The saturation field of a spin-(½, 1) Heisenberg strip with two sites, one triangle and one square per cell

Each cell n ∈ ℤ has spins aₙ and bₙ of lengths ½ and 1 (ħ = 1), and

H = H₀ − h Sᶻ_total, with H₀ = Σₙ [aₙ·bₙ + bₙ·aₙ₊₁ + aₙ·aₙ₊₁ + bₙ·bₙ₊₂].

Bracket h_sat, the least h at which the polarized state is a ground state.

Upper bounds are rounded up, after adding a tiny safety margin.

The polarized state has ⟨H₀⟩ = 2 × 1/2 + 1/4 + 1 = 2.25 per cell. A magnon (one spin lowered by a step) of momentum k costs an eigenvalue of h + T, where the Hermitian matrix T has

T_aa = −3 + cos k, T_bb = −3 + 2 cos 2k, T_ab = 0.5√2 (1 + e^(−ik)).

With u = cos k, det(h + T) = h² + 4u²h + uh − 8h + 4u³ − 12u² − 6u + 14. This is h(h − 3) at k = 0 and (h − 4)(h − 1) at k = π. Over all k, the largest root in h occurs at k ≈ 0.491π. Below it a magnon lowers the energy, so h_sat ≥ h₁ ≈ 5.417277.

For each spin let ν = s − Sᶻ and β = S⁺/√(2s). Then, summing the quadratic form over sites, H = const + β†(h + T)β + V, with

V = Σₙ [ν(aₙ)ν(bₙ) + ν(bₙ)ν(aₙ₊₁) + ν(aₙ)ν(aₙ₊₁) + ν(bₙ)ν(bₙ₊₂) + (h − 3) ν(bₙ)(ν(bₙ) − 1)/2].

Every part is nonnegative at h₁, so h_sat = h₁ exactly.

For comparison, H is the sum of the translates of

K = (1/2) (a₂·b₂ + a₃·b₃ + b₁·a₂ + b₂·a₃) + a₂·a₃ + b₁·b₃ − h[(1/2) (aᶻ₂ + aᶻ₃) + (1/3) (bᶻ₁ + bᶻ₂ + bᶻ₃)],

whose polarized state lies below all its states with 1, 2, 3 and 4 magnons beyond h ≈ 7.00000, 5.644, 4.541 and 3.628 respectively (no larger number needs more than the highest of these), so h_sat ≤ 7.00001. Adding to K the best terms that cancel between translates gives 5.41728.

With coupling g on bₙ·bₙ₊₂, the cluster a₁…b₃ confirms each h₁ as h_sat to 0.00001:

g | h₁ | reached at
−1 | 4 | k = π
0.25 | 4 | k = π
0.5 | 4 | k = π
1.5 | 7.2373 | k ≈ 0.495π
2 | 9.1628 | k ≈ 0.497π
3 | 13.0992 | k ≈ 0.499π